Free energy of the Ising model with couplings of both signs on the fluorite net with two types of bond

The infinite fluorite net has sites A, B and C in each cell (x,y,z). With a bare letter meaning cell 0, the bonds of type 1 are the translates of A–B, A–B(−1,0,0), A–B(0,−1,0) and A–B(0,0,−1); those of type 2 are the translates of B–C, B–C(−1,0,0), B–C(0,−1,0) and B–C(0,0,−1). Each site has a spin + or −, and δᵢⱼ is 1 for equal spins and 0 otherwise. The Boltzmann weight has a factor (2/3)^δᵢⱼ for each bond of type 1 and (5/3)^δᵢⱼ for each bond of type 2. Up to a shift of the energy's zero, that is H = −ΣJσᵢσⱼ with βJ₁ = −0.203 and βJ₂ = 0.255. Z sums these weights on a box of N sites with free boundaries. Bound p = lim (ln Z)/N, which is −βf per site.

Bounds are rounded outwards (lower ones down, upper ones up). Gaps and percentages come from the printed numbers.

Give the states +, − independent probabilities (1/5, 4/5) on A; (10/11, 1/11) on B; (11/13, 2/13) on C. By Gibbs–Bogoliubov, p is at least any state's entropy plus its mean log weight, here 0.41145 + (56/165) ln(2/3) + 1.04429 ln(5/3), so p ≥ 0.8072.

Order the sites by z, then y, then x, then letter, and write the weight as a product of one factor W per site, which depends on that site and on a few earlier ones, its shield. Summing over the last site turns its W into a number R(shield), and so on backwards, so each site multiplies Z by between min R and max R. Moving a positive factor from some sites in one W to their translates in another leaves p unchanged, and can make R more even. Each site is numbered 0, and its shield 1, 2, … is the first k of its list, but always includes those before the semicolon, with which it interacts.
A: B(−1,0,0), B(0,−1,0), B(0,0,−1); C(−1,0,0), C(0,−1,0), C(0,0,−1), B(1,−1,0), B(0,1,−1), B(1,0,−1), C(1,−1,0), C(0,1,−1), C(1,0,−1)
B: A, C(−1,0,0), C(0,−1,0), C(0,0,−1); B(1,−1,0), B(0,1,−1), B(1,0,−1), C(1,−1,0), C(0,1,−1), C(1,0,−1), C(−1,1,−1), B(1,1,−1)
C: B; C(1,−1,0), C(0,1,−1), C(1,0,−1), B(1,1,−1), B(0,2,−1), B(2,−1,0), B(1,−1,0), B(0,1,−1), B(2,0,−1), B(1,0,−1), C(−1,0,0)
Shield states are listed up to reversing all spins.

With nothing moved, only the sites that interact with site 0 matter.
A: W = (2/3)^(δ₀₁ + δ₀₂ + δ₀₃), so R(+++) = 8/27 + 1 = 35/27, R(++−) = R(+−+) = R(+−−) = 4/9 + 2/3 = 10/9.
B: W = (2/3)^δ₀₁ · (5/3)^(δ₀₂ + δ₀₃ + δ₀₄), so R(++++) = 250/81 + 1 = 331/81, R(+++−) = R(++−+) = R(+−++) = 50/27 + 5/3 = 95/27, R(++−−) = R(+−+−) = R(+−−+) = 10/9 + 25/9 = 35/9, R(+−−−) = 2/3 + 125/27 = 143/27.
C: W = (5/3)^δ₀₁, and R = 5/3 + 1 = 8/3 always.
Hence 10/9 × 95/27 × 8/3 ≤ e^(3p) ≤ 35/27 × 143/27 × 8/3, and 0.781 ≤ p ≤ 0.970.

At k = 3, move factors from 2,3 of B to 0,2 of C and 3,4 of B to 0,3 of C.
A: W = (2/3)^(δ₀₁ + δ₀₂ + δ₀₃), so R(+++) = 8/27 + 1 = 35/27, R(++−) = R(+−+) = R(+−−) = 4/9 + 2/3 = 10/9.
B: W = (2/3)^δ₀₁ · (5/3)^(δ₀₂ + δ₀₃ + δ₀₄) · (6/7)^(δ₂₃ + δ₃₄), so R(++++) = 1000/441 + 36/49 = 1324/441, R(+++−) = R(+−++) = 100/63 + 10/7 = 190/63, R(++−+) = 50/27 + 5/3 = 95/27, R(++−−) = R(+−−+) = 20/21 + 50/21 = 10/3, R(+−+−) = 10/9 + 25/9 = 35/9, R(+−−−) = 24/49 + 500/147 = 572/147.
C: W = (5/3)^δ₀₁ · (7/6)^(δ₀₂ + δ₀₃), so R(+++) = 245/108 + 1 = 353/108, R(++−) = R(+−+) = 35/18 + 7/6 = 28/9, R(+−−) = 5/3 + 49/36 = 109/36.
Hence 10/9 × 1324/441 × 109/36 ≤ e^(3p) ≤ 35/27 × 572/147 × 353/108, and 0.770 ≤ p ≤ 0.935.

Next, arbitrary moved factors are optimized for each side separately, the lower one by a local search. The upper bound is then the Markov entropy decomposition, which replaces the entropy per site by that of a site given its shield. Gaps are relative to Δ = p − 0.7634, the gain over uniformly random states, which is 0.0816 at the midpoint of the best bounds.
k | shield states | p ≥ | p ≤ | gap/Δ | time
1 | 13 | 0.816 | 0.970 | 189% | 0.2 s
2 | 14 | 0.817 | 0.935 | 145% | 0.2 s
3 | 16 | 0.818 | 0.935 | 143% | 0.2 s
4 | 24 | 0.821 | 0.908 | 107% | 0.3 s
6 | 96 | 0.827 | 0.881 | 66% | 0.4 s
8 | 384 | 0.829 | 0.869 | 49% | 0.7 s
10 | 1,536 | 0.831 | 0.862 | 38% | 5 s
12 | 6,144 | 0.832 | 0.858 | 32% | 58 s

Adding C(−1,0,0) for A and C(1,0,−1) for C at k = 4 divides the gap by 1.3, while adding C(0,1,−1) for C at k = 3 removes 0.85% of it. The Bethe approximation, 0.8346, is not excluded by the bounds. At k = 8, the upper bound is 0.970 with nothing moved, no better with one-site factors, 0.870 with pairs, no better with triples and 0.869 with four-site factors, as with all factors.

The local distribution that attains the k = 12 upper bound has, uncertified, ⟨δᵢⱼ⟩ = 0.319 on type 1 and ⟨δᵢⱼ⟩ = 0.713 on type 2, against 0.255 and 0.783 in the product state. With the weight (5/3)^(δᵢⱼ) changed to w^(δᵢⱼ), the bounds on p are these.
w | product state ≥ | k = 8 ≥ | k = 8 ≤
6/5 | 0.544 | 0.571 | 0.587
4/3 | 0.614 | 0.647 | 0.670
3/2 | 0.705 | 0.736 | 0.771
5/3 | 0.807 | 0.829 | 0.869
2 | 1.014 | 1.020 | 1.055
5/2 | 1.293 | 1.295 | 1.313
4 | 1.910 | 1.9104 | 1.9136